Free energy of a four-state model with exclusions on the square lattice

Each site of the infinite square lattice is in one of the states a, b, c, d. Nearest neighbours must form one of the pairs ab, ac, bd, in either order. The states have activities (1, 2, 1, 2). Bound κ = lim Z^(1/N), where Z sums these weights on a rectangle of N sites with free boundaries. The free energy per site is −kT ln κ.

Bounds are rounded outwards (lower ones down, upper ones up). Gaps and percentages come from the printed numbers.

Let λₙ and μₙ be the growth factors of Z per row on an open strip and on a cylinder, with rows of n sites. Building Z column by column instead uses a matrix S that is symmetric, because the weights are mirror symmetric. Rayleigh's principle for S, with half of a strip as trial vector, gives κ^(n−m) ≥ λₙ/λₘ for odd m < n, and tr Sⁿ gives κⁿ ≤ μₙ for even n (Calkin–Wilf).

Each growth factor is the top eigenvalue of a transfer matrix T. Rows equivalent under spatial symmetry form one class. Entry (i, j) sums the weights of all rows of class j that can follow one of class i. Rows that are forbidden, or that nothing can follow, are left out.

Strip of 1, on a, b, c, d: T = [0 2 1 0; 1 0 0 2; 1 0 0 0; 0 2 0 0] has the characteristic factor x⁴ − 7x² + 4, so λ₁ ≈ 2.5243.
Strip of 2, on ab, ac, bd: T = [2 1 4; 2 1 0; 2 0 4] has the characteristic factor x³ − 7x² + 4x + 8, so λ₂ ≈ 6.1355. Closing it changes nothing, so μ₂ = λ₂.
Strip of 3, on aba, abd, aca, bab, bac, bdb, cac, dbd: T = [0 0 0 4 4 8 1 0; 0 0 0 4 2 8 0 0; 0 0 0 4 4 0 1 0; 2 8 1 0 0 0 0 8; 2 4 1 0 0 0 0 0; 2 8 0 0 0 0 0 8; 2 0 1 0 0 0 0 0; 0 0 0 4 0 8 0 0] maps (44, 41, 18, 49, 18, 48, 7, 38) to (659, 616, 275, 738, 270, 720, 106, 580), so 659/44 ≤ λ₃ ≤ 275/18. Numerically, λ₃ ≈ 15.068.
Strip of 4, on abab, abac, abdb, acab, acac, babd, bdbd, cabd: T = [4 2 8 2 1 8 16 4; 4 2 8 2 1 0 0 0; 4 2 8 0 0 8 16 4; 4 2 0 2 1 8 0 4; 4 2 0 2 1 0 0 0; 4 0 8 2 0 8 16 0; 4 0 8 0 0 8 16 0; 4 0 8 2 0 0 0 0] maps (33, 12, 32, 13, 5, 31, 30, 11) to (1215, 443, 1184, 479, 187, 1142, 1116, 414), so 1215/33 ≤ λ₄ ≤ 414/11. Numerically, λ₄ ≈ 37.031.
Cylinder of 4, on abab, abac, abdb, acac, bdbd: T = [4 4 16 1 16; 4 4 8 1 0; 4 2 16 0 16; 4 4 0 1 0; 4 0 16 0 16] maps (52, 19, 51, 8, 50) to (1908, 700, 1862, 292, 1824), so 1824/50 ≤ μ₄ ≤ 700/19. Numerically, μ₄ ≈ 36.523.

Each eigenvalue lies between a Rayleigh quotient and the largest ratio (Tv)ᵢ/vᵢ of a positive vector (Collatz–Wielandt), and what follows uses those enclosures unrounded, or the exact values. The table takes the best m, and gives the least gap so far in ln κ over the estimated entropy, Δ ≈ 0.332 per site.
n | m | κ ≥ | κ ≤ | gap/Δ | time
2 | 1 | 2.4305 | 2.4771 | 5.7% | <0.01 s
3 | 1 | 2.4431 | – | 4.2% | <0.01 s
4 | 3 | 2.45755 | 2.45835 | 0.098% | <0.01 s
5 | 3 | 2.45780 | – | 0.067% | <0.01 s
6 | 5 | 2.458129 | 2.458151 | 0.0027% | 0.08 s
7 | 5 | 2.458136 | – | 0.0018% | 0.04 s
8 | 7 | 2.45814651 | 2.45814714 | 7.7×10⁻⁵% | 2 s
9 | 7 | 2.45814674 | – | 4.9×10⁻⁵% | 2 s

Parity matters here: μ₃ = 0. In ln κ, the row n = 4 lies 0.073% of Δ below the best lower bound and 0.025% above the best upper one, whereas the naive λ₄^(1/4) = 2.4668 lies 1.1% above the upper.

Altogether 2.45814674 ≤ κ ≤ 2.45814714, so 0.89940770 ≤ ln κ ≤ 0.89940788. Averaging each interaction independently, like Pauling, gives κ ≈ 6 × (7/18)² = 0.90741, whose logarithm lies 300% of Δ below the lower bound.